The hyperfine ground state of an organic triplet with 12 nuclei

A spin 1, S₁, has H = Σ A S₁·I (model values, MHz) with 4 × ¹³C (I = 1/2, A = 30), 1 × ¹H (I = 1/2, A = 12), 2 × ¹⁴N (I = 1, A = 8), 1 × ¹H (I = 1/2, A = −6) and 4 × ¹H (I = 1/2, A = −50). Bound the lowest energy E₀.

Bounds are rounded outwards (lower ones down, upper ones up), term by term in the sums for δ. Errors come from the printed bounds.

E₀ is at least the sum of the minima of H's parts, and for spins a ≤ b a dot product lies between −a(b+1) and ab. Nucleus by nucleus, E₀ ≥ −4×30×(1/2)×(1 + 1) − 12×(1/2)×(1 + 1) − 2×8×1×(1 + 1) − 6×1×(1/2) − 4×50×1×(1/2) = −267.

Call the groups' total spins S₂ to S₆. A star of bonds has no sign problem, so by Perron–Frobenius the ground state has each at its largest size, K = 4×1/2 = 2 for S₂, 1/2 for S₃, 2×1 = 2 for S₄, 1/2 for S₅ and 4×1/2 = 2 for S₆. Lieb–Mattis gives its total spin, S = |2 + 1/2 + 2 − 1/2 − 2 − 1| = 1. The collinear state gives E₀ ≤ −1×(30×2 + 12×1/2 + 8×2 + 6×1/2 + 50×2) = −185, and group by group E₀ ≥ −30×1×(2 + 1) − 12×(1/2)×(1 + 1) − 8×1×(2 + 1) − 6×1×(1/2) − 50×1×2 = −229.

Slice the couplings into nested layers, each with one coupling to a sum of spins S(…):
  18 S₁·S₂ ≥ −18×1×(2 + 1) = −54
  4 S₁·S(2,3) ≥ −4×1×(5/2 + 1) = −14
  8 S₁·S(2,3,4) ≥ −8×1×(9/2 + 1) = −44
  −6 S₁·S₅ ≥ −6×1×(1/2) = −3
  −50 S₁·S₆ ≥ −50×1×2 = −100
So E₀ ≥ −215.

The negative couplings give at least −103, and the positive ones can be treated better. Split S₁ into 2 spins 1/2, and minimize each alone. For spin 1/2 and A > 0 the ground state has every group up and the central spin down, mixed with single flip-flops. Its energy is −ΣAK/2 − δ, where the secular equation reads δ = Σ A²K/(2ΣAK + 2δ − A). Here 2ΣAK = 164 and A²K = 30²×2 = 1800, 12²×1/2 = 72, 8²×2 = 128. The right side falls with δ, so upper and lower bounds alternate, starting from half the largest A:
  δ ≤ 15 gives δ ≥ 1800/164 + 72/182 + 128/186 ≥ 10.97 + 0.39 + 0.68 = 12.04
  δ ≥ 12.04 gives δ ≤ 1800/158.08 + 72/176.08 + 128/180.08 ≤ 11.39 + 0.41 + 0.72 = 12.52
  δ ≤ 12.52 gives δ ≥ 1800/159.04 + 72/177.04 + 128/181.04 ≥ 11.317 + 0.406 + 0.707 = 12.43
  δ ≥ 12.43 gives δ ≤ 1800/158.86 + 72/176.86 + 128/180.86 ≤ 11.331 + 0.408 + 0.708 = 12.447
So E₀ ≥ −103 − 2×(164/4 + 12.447) = −209.894.

From above, couple spins of sizes a and b to c (a ⊗ b → c), step by step. In a coupled state Sᵢ acts as gᵢS(X) (projection theorem), with g = 1 at first. Joining X to Y adds the energy G times the product S(X)·S(Y), where G = Σ A gᵢgⱼ over the bonds between them:
  Align S(1,5,6) to 7/2: g = 1/7 for spin 1/2, 2/7 for spin 1 and 4/7 for spin 2, inner bonds −6×0.5 − 50×2 = −103.
  Align S(3,4) to 5/2: g = 1/5 for spin 1/2 and 4/5 for spin 2.
  S(1,5,6) with S₂, 7/2 ⊗ 2 → 3/2: product (3.75 − 15.75 − 6)/2 = −9, G = 30×(2/7) = 60/7, energy −540/7; g scales by (15.75 − 9)/3.75 = 9/5 and −4/5.
  S(1,2,5,6) with S(3,4), 3/2 ⊗ 5/2 → 1: product (2 − 3.75 − 8.75)/2 = −5.25, G = 12×(1/5)×(18/35) + 8×(18/35)×(4/5) = 792/175, energy −23.76.
So E₀ ≤ −103 − 540/7 − 23.76 < −203.90, with S = 1.

Diagonalizing 202 states certifies −206.52 ≤ E₀ ≤ −206.51 MHz. Measured from the upper end, and relative to the 21.51 that it gains below the collinear state, the errors are 281% for nuclei, 105% for groups, 39% for layers, 16% for δ and 12% for the coupled state. At total Sᶻ = 1, ⟨Sᶻ⟩ ≈ −0.451 for S₁, 0.963 for S₂, 0.303 for S₃, 1.378 for S₄, −0.248 for S₅ and −0.945 for S₆.